A four-state model of the occupation of 2πu in cyanogen, bounded by hand

Cyanogen, NCCN, is linear, in the order N–C–C–N along z. It has N–C = 1.16 Å and C–C = 1.39 Å. Take the Coulomb Hamiltonian Ĥ of 8 electrons (18 more are frozen) in 9 orbitals: 1πu⁴ 1πg⁴ of Hartree–Fock (RHF) in cc-pVDZ, and the lowest 5 of the 7 virtual combinations closest to the STO-3G space. A is the occupation of 2πu, the number of electrons in that shell.

Keep only the RHF determinant Φ and the normalized parts 1πg² → 2πu² of ĤΦ, 1πu 1πg → 2πu 2πg of ĤΦ and 1πu² → 2πu² of ĤΦ. In that order, rounding defines a finite model. With rows separated by semicolons, the energy above Φ's, in 0.01 Eh, is
H = [0, 20, 30, 19; 20, 103, −18, 14; 30, −18, 158, −2; 19, 14, −2, 121],
and A = 0.1B, with
B = [0, 0, 0, 0; 0, 20, 0, 0; 0, 0, 10, 0; 0, 0, 0, 20].
Enclose ⟨B⟩ in the lowest eigenvector ψ of H, whose eigenvalue is E₀. Bounds are rounded outwards.

The bounds on s² and 2sΔ, and the second proof's energy U, are rounded up before they are used. Widths and the percentage come from the printed numbers.

Without its first row and column, H has Gershgorin discs that start at 103 − 18 − 14 = 71, 158 − 18 − 2 = 138 and 121 − 14 − 2 = 105. By interlacing, its second eigenvalue is at least β = 71. The discs of B give 0 ≤ B ≤ 20. A trial vector with mean energy U and variance σ² is within an angle of ψ whose sine s obeys s² ≤ σ²/(σ² + (β − U)²). If B has mean b and variance Δ² in it, splitting ψ along and across it gives b − 2sΔ − s²(b − 0) ≤ ⟨B⟩ ≤ b + 2sΔ + s²(20 − b).

Φ itself has U = b = 0, σ² = 20² + 30² + 19² = 1661 and Δ² = 0. So s² ≤ 1661/(1661 + 71²) ≈ 0.248, 2sΔ ≤ 0, and ⟨B⟩ lies in [0.0, 5.0].

First-order perturbation theory gives (1, −20/103, −30/158, −19/121), and 20 times that rounds to v = (20, −4, −4, −3). Then v·v = 441, Hv = (−257, 18, 46, −31) and Bv = (0, −80, −40, −60), so U = −5303/441 ≈ −12.0249, σ² = 69450/441 − U² ≈ 12.884, b = 660/441 ≈ 1.497 and Δ² = 11600/441 − b² ≈ 24.06. So s² ≤ 12.884/(12.884 + 83.025²) ≈ 0.00187, 2sΔ ≤ 0.425, and ⟨B⟩ lies in [1.06, 1.96].

Correcting each entry but the first by its residual over H_ii − U gives (20, −4 + 30.1/115, −4 + 2.1/170, −3 + 67.1/133), and 5 times that rounds to v = (100, −19, −20, −12). Then v·v = 10905, Hv = (−1208, 235, 206, 222) and Bv = (0, −380, −200, −240), so U = −132049/10905 ≈ −12.109033, σ² = 1606209/10905 − U² ≈ 0.66239, b = 14100/10905 ≈ 1.293 and Δ² = 242000/10905 − b² ≈ 20.52. So s² ≤ 0.66239/(0.66239 + 83.109²) ≈ 9.59×10⁻⁵, 2sΔ ≤ 0.0888, and ⟨B⟩ lies in [1.20, 1.39].

A second proof needs no gap. If H + λB − L is positive, its mean in ψ gives λ⟨B⟩ ≥ L − E₀ ≥ L − U, with U = −12.109 from the last v. Each L is just under the lowest eigenvalue of H + λB, found numerically, at the best of 12 round λ of each sign. For λ = 0.2 and L = −11.8585 that matrix is [11.8585, 20, 30, 19; 20, 118.8585, −18, 14; 30, −18, 171.8585, −2; 19, 14, −2, 136.8585]. Eliminating from the last row up, exactly but shown rounded, leaves [9.22074, 18.05639, 30.27766; 18.05639, 117.42636, −17.79541; 30.27766, −17.79541, 171.82927], then [3.88558, 21.19208; 21.19208, 115.58339], and finally 3.88558 − 21.19208²/115.58339 ≈ 4×10⁻⁵. All pivots are positive, so ⟨B⟩ ≥ (−11.8585 + 12.109)/0.2 = 1.2525.

For λ = −0.2 and L = −12.3815 that matrix is [12.3815, 20, 30, 19; 20, 111.3815, −18, 14; 30, −18, 168.3815, −2; 19, 14, −2, 129.3815]. Eliminating from the last row up, exactly but shown rounded, leaves [9.5913, 17.94406, 30.29371; 17.94406, 109.8666, −17.78359; 30.29371, −17.78359, 168.35058], then [4.14013, 21.14412; 21.14412, 107.98804], and finally 4.14013 − 21.14412²/107.98804 ≈ 0.0001. All pivots are positive, so ⟨B⟩ ≤ (−12.3815 + 12.109)/(−0.2) = 1.3625.

The second proof's interval is 1.7 times narrower than the first proof's best. Together they put ⟨B⟩ in [1.2525, 1.3625], and this model's ⟨A⟩ in [0.12525, 0.13625]. Diagonalization (uncertified) gives E₀ = −12.1138, a second eigenvalue of 94.0 against β = 71, and ⟨B⟩ = 1.307, of whose size the width is 8.4%. With all ¹Ag states of these orbitals, ⟨A⟩ would be 0.17; the bounds cover neither the truncation nor the rounding.